The spin of four strongly repelling electrons on a seven-site cluster with 12 bonds

The seven sites have one orbital each, and the 12 bonds are 1–2–3–4–5–6, 1–3, 1–4, 1–6, 2–6, 3–5, 3–7 and 4–6. The Hamiltonian is H = −t Σ hᵢⱼ + U Σ nᵢ↑nᵢ↓, where hᵢⱼ = Σσ (c†ᵢσ cⱼσ + h.c.) hops along a bond. Here t = −1, so energies are in units of |t|.

This finite Hubbard model holds four electrons, and E(S) is its lowest energy with total spin S. Which spin does the ground state have at large U, and from which U on can that be proved?

Each U that suffices for the proof is rounded up, as are bounds marked ≤. Ratios come from the printed numbers.

The one-electron levels are −2.37158, −1.61803, −0.68084, −0.44742, 0.61803, 0.73540 and 3.76445. The fully polarized state fills the lowest four, for an energy of −5.1179 at any U. Let T be the hopping, P project on states with no doubly occupied site, and Q = 1 − P. At U = ∞ only PTP is left.

S | multiplets in P | in Q | lowest of T | lowest of PTP
0 | 70 | 126 | −7.9792 | −5.2995
1 | 105 | 105 | −7.0420 | −5.1997
2 | 35 | 0 | −5.1179 | −5.1179

The singlet wins at U = ∞, and since that state feels no repulsion, its energy E* ≈ −5.2995 is an upper bound at every U. For another spin, let γ be the height of PTP above E*, and κ the depth of T below E*, so that Q(H − E*)Q ≥ U − κ. With B = QTP, the Schur complement shows that this spin lies above E* once U > κ + ‖B(PTP − E*)⁻¹B†‖, and more crudely once U > κ + ‖B‖²/γ. For S = 1 the crude value is about 1.7425 + 17.91/0.0998. Keeping all of QHQ gives the exact U at which the spin passes E*. Each value is rounded up and verified (0.03 s in all), and covers every larger U. S = 2 has no states in Q, and stays above E*.

S | κ | γ | ‖B‖² | U that suffices: crude | with the resolvent | with all of QHQ
1 | 1.7425 | 0.0998 | 17.91 | 182 | 47.6 | 43

So the ground state is a singlet for every U ≥ 43. The crude test asks for 4.2 times that, and the resolvent for 1.11 times. The singlet's own energy is lower at finite U, and an upper bound found at one U holds for all smaller U. Using it in place of E* extends the proof a step at a time.

from U | E(0) ≤ | first other spin to reach it | proved down to U
43 | −5.4495 | 1 | 16.6
16.6 | −5.6704 | 1 | 8.1
8.1 | −5.9962 | 1 | 4
4 | −6.4749 | 1 | 1.55
1.55 | −7.1653 | none | 0

Together these prove S = 0 for all U ≥ 0. Uncertified values of E(S) − E*, for the spins that depend on U, are:

U | S = 0 | S = 1
1 | −2.111 | −1.347
2 | −1.696 | −1.055
5 | −1.011 | −0.584
10 | −0.583 | −0.293
20 | −0.312 | −0.109
50 | −0.130 | 0.014
100 | −0.066 | 0.056

Other electron numbers N < 7 go the same way. Near ties at U = ∞ are left undecided.

N | E* | other S | κ | γ | ‖B‖² | U with the resolvent | with all of QHQ
2 | −3.9896 (S = 1) | 0 | 0.7536 | 0.2927 | 15.57 | 15 | 10.2
3 | −4.9985 (S = 1/2) | 3/2 | −0.3281 | 0.3281 | 0.00 | 0 | 0
5 | −5.0298 (S = 1/2) | 3/2 | 2.4597 | 0.1141 | 17.93 | 58.2 | 53.7
5 | the same | 5/2 | −0.5300 | 0.5300 | 0.00 | 0 | 0
6 | −3.764 (S = 2 or 3, within 0.01) | – | – | – | – | – | –